The saturation field of a spin-½ Heisenberg strip with three sites, two pentagons and one hexagon per cell

Each cell n ∈ ℤ has spins aₙ, bₙ and cₙ of length ½ (ħ = 1), and

H = H₀ − h Sᶻ_total, with H₀ = Σₙ [aₙ·bₙ + aₙ·cₙ + aₙ·bₙ₊₁ + bₙ·cₙ₊₁ + cₙ·aₙ₊₂].

Bracket h_sat, the least h at which the polarized state is a ground state.

Upper bounds are rounded up.

The polarized state has ⟨H₀⟩ = 1.25 per cell. A magnon (one spin lowered by a step) of momentum k costs an eigenvalue of h + T, where the Hermitian matrix T has

T_aa = −2, T_bb = −1.5, T_cc = −1.5, T_ab = 0.5 (1 + e^(ik)), T_ac = 0.5 (1 + e^(−2ik)), T_bc = 0.5 e^(ik).

With u = cos k, det(h + T) = h³ − 5h² − u²h − 0.5uh + 7.5h + 2u⁴ + u³ + 0.25u − 3.25. This is h(h − 3)(h − 2) at k = 0 and h³ − 5h² + 7h − 2.5 at k = π. Over all k, the largest root in h occurs at k ≈ 0.197π. Below it a magnon lowers the energy, so h_sat ≥ h₁ ≈ 3.089045.

For each spin let ν = ½ − Sᶻ and β = S⁺. Then, summing the quadratic form over sites, H = const + β†(h + T)β + V, with

V = Σₙ [ν(aₙ)ν(bₙ) + ν(aₙ)ν(cₙ) + ν(aₙ)ν(bₙ₊₁) + ν(bₙ)ν(cₙ₊₁) + ν(cₙ)ν(aₙ₊₂)].

Every part is nonnegative at h₁, so h_sat = h₁ exactly.

For comparison, H is the sum of the translates of

K = (1/2) (a₂·b₂ + a₃·b₃ + a₂·c₂ + a₃·c₃) + a₂·b₃ + b₂·c₃ + c₁·a₃ − h[(1/2) (aᶻ₂ + aᶻ₃ + bᶻ₂ + bᶻ₃) + (1/3) (cᶻ₁ + cᶻ₂ + cᶻ₃)],

whose polarized state lies below all its states with 1, 2, 3 and 4 magnons beyond h ≈ 3.542, 3.132, 2.835 and 2.221 respectively (no larger number needs more than the highest of these), so h_sat ≤ 3.542. Adding to K the best terms that cancel between translates gives 3.08905.

With coupling g on cₙ·aₙ₊₂, the cluster a₁…c₃ confirms each h₁ as h_sat to 0.00001:

g | h₁ | reached at
−1 | 2.4730 | k ≈ 0.501π
0.25 | 2.6487 | k ≈ 0.247π
0.5 | 2.7777 | k ≈ 0.225π
1.5 | 3.4629 | k ≈ 0.167π
2 | 3.8853 | k ≈ 0.131π
3 | (7 + √7)/2 ≈ 4.8229 | k = 0